19 free fermions in a polyomino of 13 squares

· A B C D
E F G H I
J K L M ·

A to M are unit squares. Spinless fermions fill the lowest 19 levels λₙ of the continuum −∇² in their union, which has hard walls. Bound each level and the total energy. Which level is sin πx sin πy?

Bounds are rounded outwards (lower ones down, upper ones up). Gaps and percentages come from the printed bounds.

With area 13, the Li–Yau bound on the sum is 2π×19²/13 ≥ 174.4. Cutting the region into rectangles, and freeing each side that isn't entirely wall, lowers every level. A rectangle's levels are π² times the sum of (half-waves/length)² along x and y:

piece | size | hard on | levels/π²
ABCFGHKLM | 3×3 | bottom, top | 0 + (1/3)² = 1/9; (1/3)² + (1/3)² = 2/9; 0 + (2/3)² = 4/9; (1/3)² + (2/3)² = 5/9; (2/3)² + (1/3)² = 5/9; (2/3)² + (2/3)² = 8/9; 0 + 1 = 1; (1/3)² + 1 = 10/9; 1 + (1/3)² = 10/9; (2/3)² + 1 = 13/9; 1 + (2/3)² = 13/9; 0 + (4/3)² = 16/9; (1/3)² + (4/3)² = 17/9; (4/3)² + (1/3)² = 17/9; 1 + 1 = 2; too high: (2/3)² + (4/3)² = 20/9
DI | 1×2 | right, bottom, top | (1/2)² + (1/2)² = 1/2; (1/2)² + 1 = 5/4; too high: (1/2)² + (3/2)² = 5/2
EJ | 1×2 | left, bottom, top | (1/2)² + (1/2)² = 1/2; (1/2)² + 1 = 5/4; too high: (1/2)² + (3/2)² = 5/2

Hard partitions raise every level:

piece | size | levels/π²
ABCFGHKLM | 3×3 | (1/3)² + (1/3)² = 2/9; (1/3)² + (2/3)² = 5/9; (2/3)² + (1/3)² = 5/9; (2/3)² + (2/3)² = 8/9; (1/3)² + 1 = 10/9; 1 + (1/3)² = 10/9; (2/3)² + 1 = 13/9; 1 + (2/3)² = 13/9; (1/3)² + (4/3)² = 17/9; (4/3)² + (1/3)² = 17/9; 1 + 1 = 2; (2/3)² + (4/3)² = 20/9; (4/3)² + (2/3)² = 20/9; 1 + (4/3)² = 25/9; (4/3)² + 1 = 25/9; too high: (1/3)² + (5/3)² = 26/9
DI, EJ | 1×2 | 1 + (1/2)² = 5/4; 1 + 1 = 2; too high: 1 + (3/2)² = 13/4

Crouzeix–Raviart levels μₙ on triangles of diameter at most h give 1/λₙ ≤ 1/μₙ + (0.1893h)² (Liu). This proves λ₂₁ ≥ 25.4, which lets the Lehmann–Goerisch method turn 20 piecewise polynomial Ritz functions into lower bounds. Level by level, there are four lower bounds and two upper ones:

n | ≥ cut | ≥ enclosing 5×3 box | ≥ Liu | ≥ Lehmann | ≤ Ritz | ≤ partitioned
1 | 1.09 | 1.49 | 1.77 | 1.7850 | 1.7851 | 2.20
2 | 2.19 | 2.67 | 3.43 | 3.4598 | 3.4599 | 5.49
3 | 4.38 | 4.64 | 5.25 | 5.2817 | 5.2818 | 5.49
4 | 4.93 | 4.78 | 5.31 | 5.3453 | 5.3455 | 8.78
5 | 4.93 | 5.96 | 7.71 | 7.7671 | 7.7672 | 10.97
6 | 5.48 | 7.41 | 8.36 | 8.4583 | 8.4584 | 10.97
7 | 5.48 | 7.93 | 10.45 | 10.5417 | 10.5419 | 12.34
8 | 8.77 | 10.26 | 11.17 | 11.2853 | 11.2854 | 12.34
9 | 9.86 | 10.70 | 11.24 | 11.3843 | 11.3844 | 14.26
10 | 10.96 | 10.96 | 13.57 | 13.7522 | 13.7524 | 14.26
11 | 10.96 | 11.44 | 13.75 | 13.9347 | 13.9349 | 18.65
12 | 12.33 | 13.42 | 15.39 | 15.6277 | 15.6280 | 18.65
13 | 12.33 | 14.25 | 16.74 | 17.0076 | 17.0080 | 19.74
14 | 14.25 | 15.30 | 18.21 | 18.4702 | 18.4714 | 19.74
15 | 14.25 | 16.18 | 18.89 | 19.2098 | 19.2108 | 19.74
16 | 17.54 | 17.94 | 19.35 | 19.7391 | 19.7393 | 21.94
17 | 18.64 | 18.59 | 20.54 | 20.9372 | 20.9396 | 21.94
18 | 18.64 | 19.12 | 22.72 | 23.2088 | 23.2163 | 27.42
19 | 19.73 | 19.73 | 23.31 | 23.8307 | 23.8413 | 27.42

Below, bracketing sums the cut and partitioned columns, and the finer Liu row and the last row sum theirs. The other rows are separate runs. Rows with a polynomial degree use Lehmann–Goerisch and Ritz, on meshes that are plain or graded towards the re-entrant corners. Liu's totals are compared with the last upper bound.

method | size | total ≥ | total ≤ | gap/upper | time
bracketing | 3 and 3 pieces | 196 | 293 | 33% | –
Liu, h = 0.50 | 296 edges | 202.5 | – | 19% | 50 ms
Liu, h = 0.13 | 4928 edges | 247.1 | – | 1.6% | 0.7 s
degree 2 | 89 functions | no bound, as Ritz value 20 is 28.33 | 275.1 | – | 7 ms
degree 3 | 211 functions | 239 | 253 | 5.5% | 30 ms
degree 3, graded | 415 functions | 242.2 | 252.3 | 4.0% | 40 ms
degree 5, graded | 1771 functions | 251.026 | 251.052 | 0.010% | 0.1 s

The function sin πx sin πy vanishes on every grid line, so 2π² = 19.739… is an exact level. Only the enclosure of λ₁₆ contains it, so it is that level, and simple. It has 13 nodal domains, where Courant's theorem allows 16.